The order of the low levels of BeH₃⁵⁺ (tall pyramid, R = 1.25 bohr)

Two electrons move in the continuum around fixed nuclei: H(1), H(2) and H(3) form an equilateral triangle of side R, and Be is 3R/2 from each of them, where R = 1.25. In atomic units Ĥ = h₁ + h₂ + 1/r₁₂, with h = −∇²/2 − 4/r_Be − 1/r_H(1) − 1/r_H(2) − 1/r_H(3). Energies omit the nuclear repulsion, 3·1/1.25 + 3·4/1.875 = 8.8. The point group is C3v, with Be at (0, 0, 0.74), H(1) at (0.72, 0, −0.99), H(2) at (−0.36, 0.63, −0.99) and H(3) at (−0.36, −0.63, −0.99). Levels are numbered 1¹A₁, 2¹A₁, … in each sector. How much of their order can be proved?

Bounds are rounded outwards (lower ones down, upper ones up). Gaps come from the printed numbers.

The states of h below −1.25 are counted by the eigenvalues above 1 of its Birman–Schwinger kernel. Expanding that in 2024 Sturmians, with a bound on the rest, shows that eigenvalue number 28 is at most 0.963, so there are only 27: 10×a₁ + 8×e + a₂. Gaussian orbitals |i⟩ approximate those, and 2×e + 3×a₁ more allow for correlation. Bounds on their residuals prove h ≥ Σ eᵢ|i⟩⟨i| − 1.25(1 − P), where P projects on all 34. These are the main ones used below, with their radius about the centre of charge, their mean inverse distance from each kind of centre (which shows where they sit) and their e:

orbital | √⟨r²⟩ | ⟨1/r_Be⟩ | ⟨1/r_H(1)⟩ | e
1a₁ | 0.847 | 3.99 | 0.54 | −9.607
2a₁ | 1.16 | 0.80 | 1.06 | −4.658
1e | 1.36 | 0.94 | 0.64 | −3.630
3a₁ | 1.81 | 1.06 | 0.42 | −3.174
4a₁ | 1.5 | 0.90 | 0.81 | −3.109
2e | 1.7 | 0.70 | 0.78 | −2.767
5a₁ | 2.3 | 0.52 | 0.54 | −2.252
3e | 2.1 | 0.54 | 0.51 | −2.176
4e | 2.8 | 0.50 | 0.39 | −1.901

Without repulsion a configuration has its bare energy, the sum of its e. A state with an electron outside P is only known to lie above −9.607 − 1.25 = −10.857, a ceiling on every bound from these orbitals. Bazley's projection restores part of the repulsion: by Cauchy–Schwarz, 1/r₁₂ is at least the operator that is (Q r₁₂ Q)⁻¹ on a set Q of configurations and 0 elsewhere, so that replacement lowers every level. Here Q holds all 1156 products, and the true Ĥ in the same space gives upper bounds (31 s). Each gap is relative to the level's distance below the one-electron ion at −9.606.

level | leading configuration (uncertified) | its bare energy | lower | upper | gap
1¹A₁ | (1a₁)² 98% | −9.607 − 9.607 = −19.214 | −17.093 | −16.859 | 3.2%
1³A₁ | 1a₁ 2a₁ 98% | −9.607 − 4.658 = −14.265 | −13.596 | −13.585 | 0.28%
2¹A₁ | 1a₁ 2a₁ 96% | −9.607 − 4.658 = −14.265 | −13.552 | −13.526 | 0.66%
1³E | 1a₁ 1e 92% | −9.607 − 3.630 = −13.237 | −12.470 | −12.451 | 0.67%
1¹E | 1a₁ 1e 88% | −9.607 − 3.630 = −13.237 | −12.433 | −12.401 | 1.1%
2³A₁ | 1a₁ 4a₁ 72% | −9.607 − 3.109 = −12.716 | −12.049 | −12.028 | 0.87%
3³A₁ | 1a₁ 3a₁ 71% | −9.607 − 3.174 = −12.781 | −11.963 | −11.933 | 1.3%
3¹A₁ | 1a₁ 4a₁ 73% | −9.607 − 3.109 = −12.716 | −11.961 | −11.892 | 3.0%
4¹A₁ | 1a₁ 3a₁ 73% | −9.607 − 3.174 = −12.781 | −11.896 | −11.838 | 2.6%
2³E | 1a₁ 2e 90% | −9.607 − 2.767 = −12.374 | −11.740 | −11.710 | 1.4%
2¹E | 1a₁ 2e 84% | −9.607 − 2.767 = −12.374 | −11.702 | −11.650 | 2.5%
4³A₁ | 1a₁ 5a₁ 94% | −9.607 − 2.252 = −11.859 | −11.404 | −11.381 | 1.3%
5¹A₁ | 1a₁ 5a₁ 90% | −9.607 − 2.252 = −11.859 | −11.392 | −11.361 | 1.8%
3³E | 1a₁ 3e 95% | −9.607 − 2.176 = −11.783 | −11.295 | −11.269 | 1.6%
3¹E | 1a₁ 3e 95% | −9.607 − 2.176 = −11.783 | −11.294 | −11.267 | 1.6%
4³E | 1a₁ 4e 92% | −9.607 − 1.901 = −11.508 | −11.080 | −11.036 | 3.1%
4¹E | 1a₁ 4e 87% | −9.607 − 1.901 = −11.508 | −11.071 | −11.017 | 3.8%

The same calculation puts every other level at −10.952 or above, so exactly 5·1 + 4·2 + 4·3 + 4·6 = 49 states lie lower, counting each level's spin and spatial degeneracy. The proved order is 1¹A₁ < 1³A₁ < 2¹A₁ < 1³E < 1¹E < 2³A₁ < {3³A₁, 3¹A₁, 4¹A₁} < 2³E < 2¹E < {4³A₁, 5¹A₁} < {3³E, 3¹E} < {4³E, 4¹E}, with chains of overlapping enclosures in braces. Within braces, 3³A₁ lies below 4¹A₁. Repulsion puts 2³A₁ below 4¹A₁, although 1a₁ 4a₁ starts 0.065 above 1a₁ 3a₁.

Separate Temple–Lehmann bounds with correlated Gaussians narrow 1¹A₁ to [−16.8743793, −16.8743602], 1³A₁ to [−13.586358, −13.586158], 2¹A₁ to [−13.52995, −13.52898] and 1³E to [−12.45593, −12.45419].

Where one configuration makes up at least half of both a triplet and a singlet of the same symmetry, the best of these enclosures test Hund's rule. The means are those of the pure configuration in each spin:

configuration | levels | ⟨r₁₂⟩ | ⟨1/r₁₂⟩ | singlet − triplet | lower level
1a₁ 2a₁ | 1³A₁, 2¹A₁ | 1.62, 1.59 | 0.712, 0.799 | [0.056208, 0.057378] | triplet
1a₁ 1e | 1³E, 1¹E | 1.40, 1.34 | 0.862, 0.979 | [0.02119, 0.05493] | triplet
1a₁ 4a₁ | 2³A₁, 3¹A₁ | 1.77, 1.73 | 0.732, 0.878 | [0.067, 0.157] | triplet
1a₁ 3a₁ | 3³A₁, 4¹A₁ | 1.39, 1.34 | 0.872, 1.04 | [0.037, 0.125] | triplet
1a₁ 2e | 2³E, 2¹E | 1.90, 1.87 | 0.652, 0.711 | [0.008, 0.090] | triplet
1a₁ 5a₁ | 4³A₁, 5¹A₁ | 2.43, 2.42 | 0.493, 0.513 | [−0.011, 0.043] | undecided
1a₁ 3e | 3³E, 3¹E | 2.12, 2.12 | 0.539, 0.543 | [−0.025, 0.028] | undecided
1a₁ 4e | 4³E, 4¹E | 2.58, 2.57 | 0.482, 0.510 | [−0.035, 0.063] | undecided